Weighted clusters for the transverse-field Ising ferromagnet on a five-coordinated tetragonal net, J = (−1, −0.5, −0.4), h = 3.5

Spins 1/2 with Pauli matrices X, Y, Z sit on an infinite five-coordinated tetragonal net. Its 3D cell has eight sites (A1 to A8), and A8(−1,1,1) is A8 shifted by (−1,1,1) cells. Each cell's 20 bonds form three symmetry classes:
class 1, J₁ = −1: A1–A7, A1–A8(−1,1,1), A2–A3, A2–A4, A3–A6, A4–A6(0,0,1), A5–A7(1,−1,0), A5–A8 (making chains)
class 2, J₂ = −0.5: A1–A4, A1–A4(−1,0,0), A2–A7, A2–A7(0,−1,0), A3–A5, A3–A5(−1,0,0), A6–A8, A6–A8(0,1,0) (making chains)
class 3, J₃ = −0.4: A1–A2, A3–A7(0,−1,0), A4–A8(0,1,1), A5–A6 (making dimers)
H = Σ J ZᵢZⱼ − h Σ Xᵢ counts each bond once, with h = 3.5. Bound the ground-state energy per site, e.

Bounds are rounded outwards (lower ones down, upper ones up). Gaps and percentages come from the printed numbers.

Let z₁, z₂, z₃ be the means of ⟨ZZ⟩ over each class and x that of ⟨X⟩ over the sites. Then e = −z₁ − 0.5 z₂ − 0.2 z₃ − 3.5 x. A site's X term anticommutes with its half of its bonds, of norm 1.7. Their squares add, so e ≥ −√(3.5² + 1.7²) ≥ −3.8911.

Any state bounds e from above. These repeat a unit along the given cell vectors, perhaps with commuting or disjoint gates on top, so that interval arithmetic can evaluate them on the infinite lattice.
optimized unit | repeated by | e ≤
eight unentangled spins | (1,0,0) (0,1,0) (0,0,1) | −3.5 + 10⁻⁶
eight spins with 20 commuting gates exp(−iθSᶻSᶻ), one a bond, in local axes | (1,0,0) (0,1,0) (0,0,1) | −3.5985
one 16-site cluster | (1,0,0) (0,1,1) (0,1,−1) | −3.5707
one 16-site cluster joined by four 4-site gates | (1,1,0) (1,0,−1) (1,−1,0) | −3.5944

For Anderson's cluster bound, spread one cell's total couplings, −8 for z₁, −4 for z₂, −1.6 for z₃ and −28 for x, over the matching terms in a cluster, to make an operator W. Averaged over its symmetry copies, ⟨W⟩ = 8e in the ground state, so e ≥ λ/8 for its lowest eigenvalue λ. The weights can be tuned, and other terms added with weights that cancel over equivalent places, since neither changes that average. These are five of 46 clusters tried with tuned weights, each the best trade-off of bound and simplicity in its size range, except II, picked as a weaker contrast:
I, A1 with four of its five neighbours: A1, A2, A7, A8(−1,1,1), A4(−1,0,0)
II, a class-3 bond with four of its six neighbours: A1, A2, A4, A7, A4(−1,0,0), A7(0,−1,0)
III, A1 with its five neighbours and one further site: A1, A2, A7, A8(−1,1,1), A4(−1,0,0), A4, A3
IV, a class-3 bond with its six neighbours: A1, A2, A4, A7, A4(−1,0,0), A7(0,−1,0), A3, A8(−1,1,1)
V, a class-3 bond with its six neighbours and two further sites: A1, A2, A4, A7, A4(−1,0,0), A7(0,−1,0), A3, A8(−1,1,1), A5(−1,0,0), A6(−1,0,1)

The table has certified lower bounds on e, with the number of free weights in brackets. The gap is from a row's best bound to the best trial state's energy, relative to that energy's magnitude, 3.5985.
cluster | sites | bonds by class | equal weights | tuned weights | added pair terms | added three-site terms | gap | seconds
I | 5 | 2+2+2 | −3.7540 | −3.6614 (7) | −3.6601 (13) | −3.6601 (20) | 1.7% | <0.1
II | 6 | 2+4+1 | −3.7896 | −3.6900 (3) | −3.6893 (5) | none free | 2.5% | 0.1
III | 7 | 4+3+2 | −3.7065 | −3.6369 (12) | −3.6336 (33) | −3.6335 (110) | 0.97% | 0.9
IV | 8 | 4+4+3 | −3.7129 | −3.6310 (6) | −3.6293 (12) | −3.6293 (19) | 0.86% | 0.2
V | 10 | 6+6+3 | −3.6839 | −3.6295 (9) | −3.6250 (22) | −3.6250 (50) | 0.74% | 2
On V, tuned weights close 64% of the gap from −3.6839, added pair terms 5.3% and added three-site terms none. The 5 sites of I beat the 6 of II by 0.0292.

Number the sites of IV from 1 to 8. Each row's terms share its weight evenly.
for | terms | equal weight | mean in a ground state of that W | tuned weight
z₁ | 1–4, 2–3 | −4 | 0.332 | −4.2
z₁ | 1–8, 2–7 | −4 | 0.315 | −3.8
z₂ | 1–3, 2–4 | −2 | 0.234 | −1.9
z₂ | 1–5, 2–6 | −2 | 0.193 | −2.1
z₃ | 1–2 | −8/15 | 0.238 | −1.9
z₃ | 5–8, 6–7 | −16/15 | 0.145 | 0.3
x | 1, 2 | −7 | 0.866 | −22.6
x | 3, 4 | −7 | 0.926 | −4.1
x | 5, 6 | −7 | 0.977 | −0.2
x | 7, 8 | −7 | 0.943 | −1.1
Equal weights let x be 0.866 on site 1 but 0.977 on the equivalent site 5. Tuning gives these two terms the weights −11 and −0.10, and both means become 0.946 in a mixture of the tuned W's lowest states. With these rounded weights, interval Cholesky factorization proves W ≥ −29.0479, so e ≥ −3.6310.

The best lower bound is the table's entry for V with added pair terms, whose certificate isn't printed. So −3.6250 ≤ e ≤ −3.5985, which is 0.0985 to 0.1250 below the unentangled state's −3.5. Quantum Monte Carlo on 1152 sites at temperature 1/10 gives an uncertified −3.6058 ± 0.0009, 72% of the way from the lower bound to the upper.
uncertified mean | optimum of cluster V | best trial state | difference × coefficient in e
z₁ | 0.2073 | 0.1410 | 0.0663
z₂ | 0.1320 | 0.0799 | 0.0261
z₃ | 0.1309 | 0.0834 | 0.0095
x | 0.9501 | 0.9717 | −0.0756
The last column adds up to 0.0263, which differs from cluster V's gap of 0.0265 owing to rounding.

Retuning cluster V, without added terms, at other values of h gives these bounds, beside its uncertified means:
h | e ≥ | z₁ | z₂ | z₃ | x
0.5 | −1.7369 | 0.98 | 0.98 | 0.98 | 0.15
1.5 | −2.0409 | 0.79 | 0.78 | 0.77 | 0.47
2.5 | −2.7190 | 0.38 | 0.31 | 0.31 | 0.85
4.5 | −4.5925 | 0.15 | 0.09 | 0.09 | 0.97
5.5 | −5.5721 | 0.11 | 0.07 | 0.06 | 0.98
7.5 | −7.5502 | 0.08 | 0.04 | 0.04 | 0.99
Used as a trial state at another h, the original ground state has energy e + (−x)(h − 3.5), which can't be below that row's bound. Since e ≤ −3.5985, h = 5.5 gives x ≤ (−5.5721 + 3.5985)/(−2) ≤ 0.987 and h = 2.5 gives x ≥ (−2.7190 + 3.5985)/1 ≥ 0.879.